Classical Heisenberg spins on the diamond lattice, with J₁, J₂ and J₃

The infinite diamond lattice has sites (0,0,0), (1,1,1), repeated with periods (2,2,0), (2,0,2) and (0,2,2), with metric R² = x² + y² + z². Each site has a classical unit vector S in three dimensions, and H = Σ J Sᵢ·Sⱼ, counting each pair once, with couplings labelled by symmetry class.

class | R² | example | pairs per site
1 | 3 | (0,0,0) to (1,1,1) | 2
2 | 8 | (0,0,0) to (2,2,0) | 6
3 | 11 | (0,0,0) to (−3,1,1) | 6

Bound the ground-state energy per site, E₀, for (J₁, J₂, J₃) = (10, 3, 1), (4, 1, −1), (−12, 5, −3) and (8, 3, −1).

Decimal bounds are rounded outwards (lower ones down, upper ones up). Gaps come from the printed bounds.

The Luttinger–Tisza method relaxes |S| = 1 on every site to ⟨|S|²⟩ = 1 on average. The energy is then a quadratic form in Fourier modes, so E₀ ≥ min λ(k), where λ is the lowest eigenvalue of Λ = ½ Σ J e^(ik·r), summed over the separations r from one sublattice to another. Here k·r = ux + vy + wz, and the sublattices are those of (0,0,0) and (1,1,1). The nonzero upper entries are
Λ₁₁ = Λ₂₂ = 2J₂(cos 2u cos 2v + cos 2u cos 2w + cos 2v cos 2w)
Λ₁₂ = 2J₁(cos u cos v cos w − i sin u sin v sin w) + 2J₃(cos 3u cos v cos w + i sin 3u sin v sin w + cos u cos 3v cos w + i sin u sin 3v sin w + cos u cos v cos 3w + i sin u sin v sin 3w)

Symmetric points of the zone, with some exact eigenvalues, are:
k₁ = (0°, 0°, 0°): 6J₂ − 2J₁ − 6J₃, 2J₁ + 6J₂ + 6J₃
k₂ = (90°, 0°, 0°): −2J₂ (×2)
k₃ = (90°, 45°, 0°): −2J₂ (×2)
k₄ = (45°, 45°, 45°): J₁ − 3J₃, 3J₃ − J₁

For (10, 3, 1), in terms of each class's mean C = ⟨Sᵢ·Sⱼ⟩, the energy per site is E = 20C₁ + 18C₂ + 6C₃ ≥ −44. A squared sum of the spins a, b, c, … of a cluster is never negative, and averaging it over the cluster's symmetry images constrains these means. Brackets give the classes of its pairs. Elaborate squares can do better than simple ones, but are listed only where they match the best bound from λ.
On the centred tetrahedron a (0,0,0), b (2,2,0), c (1,1,1), d (2,0,2), e (0,2,2) [ac, bc, cd, ce in class 1; ab, ad, ae, bd, be, de in 2], ⟨|a + b + 2c + d + e|²⟩ = 8 + 16C₁ + 12C₂, so L₁ = 2 + 4C₁ + 3C₂ ≥ 0.
On the octahedron a (1,−1,−1), b (2,−2,0), c (0,0,0), d (3,−1,1), e (1,1,1), f (2,0,2) [ab, ac, bd, ce, df, ef in 1; ad, ae, bc, bf, cf, de in 2; af, be, cd in 3], ⟨|a + b + c + d + e + f|²⟩ = 6 + 12C₁ + 12C₂ + 6C₃, so L₂ = 1 + 2C₁ + 2C₂ + C₃ ≥ 0. So E + 10 = 2L₁ + 6L₂ ≥ 0.
In floating point, λ = −8, −6, −6, −7 at the symmetric points. The least found is −10, at k = (60°, 0°, 0°).
Coplanar spins at azimuth k·r + φ on the site at r (one φ for each sublattice), with k = (60°, 0°, 0°), φ = (0°, 180°), all at polar angle 90° (as whenever none is given), have C = (−1/2, 0, 0) and E = −10. So E₀ = −10. Relative to the size of the upper bound, the gaps were 340% (bonds) and 0 (squares). The lower bound used only ⟨|S|²⟩ = 1, so it holds for every mode. The uniform mode has eigenvalue 44, so at magnetization M, E ≥ −10 + 54M², and a field h ≥ 108, which adds −hM, saturates the spins.

For (4, 1, −1), E = 8C₁ + 6C₂ − 6C₃ ≥ −20.
On the tetrahedron a (0,0,0), b (2,2,0), c (3,−1,1), d (1,1,1) [ad, bd in 1; ab, cd in 2; ac, bc in 3], ⟨|a + b − c + d|²⟩ = 4 + 4C₁ − 4C₃, so L₃ = 1 + C₁ − C₃ ≥ 0.
On a (2,0,−2), b (2,−2,0), c (4,0,0), d (1,1,1), e (0,2,2) [de in 1; ab, ac, bc in 2; ad, bd, cd in 3; ae, be, ce in a further class 6, with R² = 24], ⟨|a + b + c − 2d − e|²⟩ = 8 + 4C₁ + 6C₂ − 12C₃ − 6C₆, so 4 + 2C₁ + 3C₂ − 6C₃ − 3C₆ ≥ 0. On a (2,0,−2), b (1,−1,−1), c (4,0,0), d (2,2,0), e (3,−1,1), f (1,1,1), g (0,−2,2) [ab, ce, df in 1; ac, ad, be, bf, cd, ef in 2; ae, af, bc, bd, bg, cf, de, eg, fg in 3; ag, cg, dg in 6], ⟨|2b + 2e + 2f − a − c − d − 3g|²⟩ = 24 − 12C₁ + 30C₂ − 60C₃ + 18C₆, so 4 − 2C₁ + 5C₂ − 10C₃ + 3C₆ ≥ 0. Adding these two cancels C₆ and leaves 8 + 8C₂ − 16C₃ ≥ 0, or L₄ = 1 + C₂ − 2C₃ ≥ 0. So E + 7 = (7/5)L₁ + (12/5)L₃ + (9/5)L₄ ≥ 0.
Here λ = 4, −2, −2, −7 at the symmetric points. The least found is −7, at k₄.
Collinear spins with k = (45°, 45°, 45°), φ = (0°, −135°) have C = (−1/2, 0, 1/2) and E = −7. So E₀ = −7. The gaps were 186% (bonds) and 0 (squares).

For (−12, 5, −3), E = −24C₁ + 30C₂ − 18C₃ ≥ −72.
On the sites of L₂, ⟨|a − b − c + d + e − f|²⟩ = 6 − 12C₁ + 12C₂ − 6C₃, so L₅ = 1 − 2C₁ + 2C₂ − C₃ ≥ 0.
On a (0,0,0), b (−2,2,0), c (−1,−1,1), d (1,1,1), e (−2,0,2), f (0,2,2) [ac, ad, ce, df in 1; ab, ae, af, be, bf, cd, ef in 2; bc, bd, cf, de in 3], ⟨|a + b − c − d + e + f|²⟩ = 6 − 8C₁ + 14C₂ − 8C₃, so L₆ = 3 − 4C₁ + 7C₂ − 4C₃ ≥ 0.
On a (1,−1,−1), b (3,1,−1), c (0,0,0), d (2,2,0), e (3,−1,1), f (2,0,2) [ac, bd, ef in 1; ab, ae, be, cd, cf, df in 2; ad, af, bc, bf, ce, de in 3], ⟨|c + d + f − a − b − e|²⟩ = 6 − 6C₁ + 12C₂ − 12C₃, so L₇ = 1 − C₁ + 2C₂ − 2C₃ ≥ 0. So E + 72/5 = (42/5)L₅ + (6/5)L₆ + (12/5)L₇ ≥ 0.
Here λ = −12, −10, −10, −3 at the symmetric points. The least found is −12.4512, at k = (71.7°, 0°, 0°). A grid of N steps along each reciprocal period misses at most B(2π/N)²/8, where B sums bounds on Λ's second derivatives in those phases. With B = 765/8, the grids N = 8, 64, 8192 (refined only where needed, in interval arithmetic) have the least λ = −12.3755, −12.4430, −12.45119, and so prove E₀ ≥ −19.8, −12.56, −12.4512, in 2 s.
Coplanar spins with k = (71.7°, 0°, 0°), φ = (0°, 0°) have C = (0.31399, −0.20188, −0.06339) and E ≤ −12.4511. So −12.4512 ≤ E₀ ≤ −12.4511. The gaps were 478% (bonds), 16% (squares) and 0.00080% (Luttinger–Tisza, all from the grid and rounding).

For (8, 3, −1), E = 16C₁ + 18C₂ − 6C₃ ≥ −40.
On the sites of L₁, L₈ = ⟨|a + b + c + d + e|²⟩ = 5 + 8C₁ + 12C₂ ≥ 0. So E + 23/2 = 3L₁ + 3L₄ + (1/2)L₈ ≥ 0.
Here λ = 8, −6, −6, −11 at the symmetric points. The least found is −11.0421, at k = (58.7°, 38.1°, 38.1°). With B = 387/8, the grids N = 8, 64, 512 have the least λ = −11, −11.0418, −11.04205, and so prove E₀ ≥ −14.8, −11.101, −11.0430, in 6 s.
Coplanar spins with k = (58.7°, 38.1°, 38.1°), φ = (0°, −134.5°) have C = (−0.457532, −0.054216, 0.457606) and E ≤ −11.0420. So −11.0430 ≤ E₀ ≤ −11.0420. The gaps were 262% (bonds), 4.1% (squares) and 0.0091% (Luttinger–Tisza, all from the grid and rounding).